Anticommutation bounds for the Kitaev–Heisenberg model on an 8-site fragment of the kagome lattice

With Pauli matrices X, Y, Z on 8 sites, H is the sum of
−XᵢXⱼ + YᵢYⱼ + ZᵢZⱼ on i–j = 1–2, 3–5, 4–6, 7–8
XᵢXⱼ − YᵢYⱼ + ZᵢZⱼ on i–j = 1–4, 2–3, 5–7
XᵢXⱼ + YᵢYⱼ − ZᵢZⱼ on i–j = 2–4, 5–8, 6–7
Bound its lowest eigenvalue E₀.

Bounds, including those on the stars' eigenvalues, are rounded outwards (lower ones down, upper ones up). Percentages come from the printed bounds.

The 30 terms alone give E₀ ≥ −30×1 = −30. If strings P anticommute in pairs, (Σ cP)² = Σ c². Split H into such groups, and add up their minima:
  −X₁X₂ − Y₂Y₃ ≥ −√2
  Y₁Y₂ + X₁X₄ − Z₂Z₄ ≥ −√3
  Z₁Z₂ + X₂X₃ + Y₂Y₄ ≥ −√3
  −X₃X₅ − Z₅Z₈ ≥ −√2
  Y₃Y₅ + Z₂Z₃ ≥ −√2
  Z₃Z₅ + X₅X₈ ≥ −√2
  −X₄X₆ + Y₆Y₇ ≥ −√2
  Y₄Y₆ + Z₁Z₄ ≥ −√2
  Z₄Z₆ − Y₁Y₄ + X₂X₄ ≥ −√3
  −X₇X₈ − Y₅Y₇ − Z₆Z₇ ≥ −√3
  Y₇Y₈ + Z₅Z₇ + X₆X₇ ≥ −√3
  Z₇Z₈ + X₅X₇ + Y₅Y₈ ≥ −√3
So E₀ ≥ −6×√2 − 6×√3 ≥ −18.878.

Halving some terms between two groups does better:
  −X₁X₂ + Z₂Z₃ + 0.5Y₂Y₄ ≥ −1.5
  Y₁Y₂ + X₂X₃ − 0.5Z₂Z₄ ≥ −1.5
  Z₁Z₂ − Y₂Y₃ + 0.5X₂X₄ ≥ −1.5
  −X₃X₅ + 0.5Z₅Z₇ + Y₅Y₈ ≥ −1.5
  Y₃Y₅ + 0.5X₅X₇ − Z₅Z₈ ≥ −1.5
  Z₃Z₅ − 0.5Y₅Y₇ + X₅X₈ ≥ −1.5
  −X₄X₆ − Y₁Y₄ − 0.5Z₂Z₄ ≥ −1.5
  Y₄Y₆ + Z₁Z₄ + 0.5X₂X₄ ≥ −1.5
  Z₄Z₆ + X₁X₄ + 0.5Y₂Y₄ ≥ −1.5
  −X₇X₈ − 0.5Y₅Y₇ − Z₆Z₇ ≥ −1.5
  Y₇Y₈ + 0.5Z₅Z₇ + X₆X₇ ≥ −1.5
  Z₇Z₈ + 0.5X₅X₇ + Y₆Y₇ ≥ −1.5
So E₀ ≥ −12×1.5 ≥ −18.000.

Or split H into stars, each with half of each of one site's bonds. Their lowest eigenvalues are at least −1.001 for {1,3,6,8} and −1.501 for {2,4,5,7}, so E₀ ≥ −10.008.

From above, take a stabilizer state with X₁X₂ = X₃X₅ = X₄X₆ = X₇X₈ = +1 and X₁X₄ = X₂X₃ = X₅X₇ = −1. Then X₂X₄ = X₁X₂·X₁X₄ = −1, X₅X₈ = X₇X₈·X₅X₇ = −1 and X₆X₇ = X₁X₂·X₃X₅·X₄X₆·X₁X₄·X₂X₃·X₅X₇ = −1. The other 20 terms average 0, as each anticommutes with one of these (Y₁Y₂ with X₁X₄, Z₁Z₂ with X₁X₄, Y₃Y₅ with X₂X₃, Z₃Z₅ with X₂X₃, Y₄Y₆ with X₁X₄, Z₄Z₆ with X₁X₄, Y₇Y₈ with X₅X₇, Z₇Z₈ with X₅X₇, …). So E₀ ≤ −10×1 = −10.

Diagonalization certifies −10.00001 ≤ E₀ ≤ −9.99999. Relative to that upper bound, the groups are 80% off, the stars 0.080% and the stabilizer state <0.001%. A moment bound minimizes ⟨H⟩ requiring only ⟨O†O⟩ ≥ 0, for O in the span of 1 and:
  the 24 single Paulis (84 moments after symmetry): no gain over −30
  the 30 terms, knowing only which anticommute (Lovász): E₀ ≥ −18.001, 80% off
  the terms, with their true products (321 moments): E₀ ≥ −10.00001, <0.001% off
  + all strings on a site or bond (693 moments, 0.1 s): E₀ ≥ −10.00001, <0.001% off
  + products of touching terms (2172 moments, 3 s): E₀ ≥ −10.00001, <0.001% off
  + products of any two terms (4803 moments, 44 s): E₀ ≥ −10.00001, <0.001% off

Uncertified means of each type of term:
term | Lovász | last relaxation | a ground state
XX on 1–2, 3–5, 4–6, … | 0.667 | 0.333 | 0.307
YY on 1–2, 3–5, 4–6, … | −0.667 | −0.333 | −0.553
ZZ on 1–2, 3–5, 4–6, … | −0.667 | −0.333 | −0.140
XX on 1–4, 2–3, 5–7 | −0.556 | −0.333 | −0.307
YY on 1–4, 2–3, 5–7 | 0.556 | 0.333 | 0.553
ZZ on 1–4, 2–3, 5–7 | −0.556 | −0.333 | −0.140
XX on 2–4, 5–8, 6–7 | −0.556 | −0.333 | −0.307
YY on 2–4, 5–8, 6–7 | −0.556 | −0.333 | −0.553
ZZ on 2–4, 5–8, 6–7 | 0.556 | 0.333 | 0.140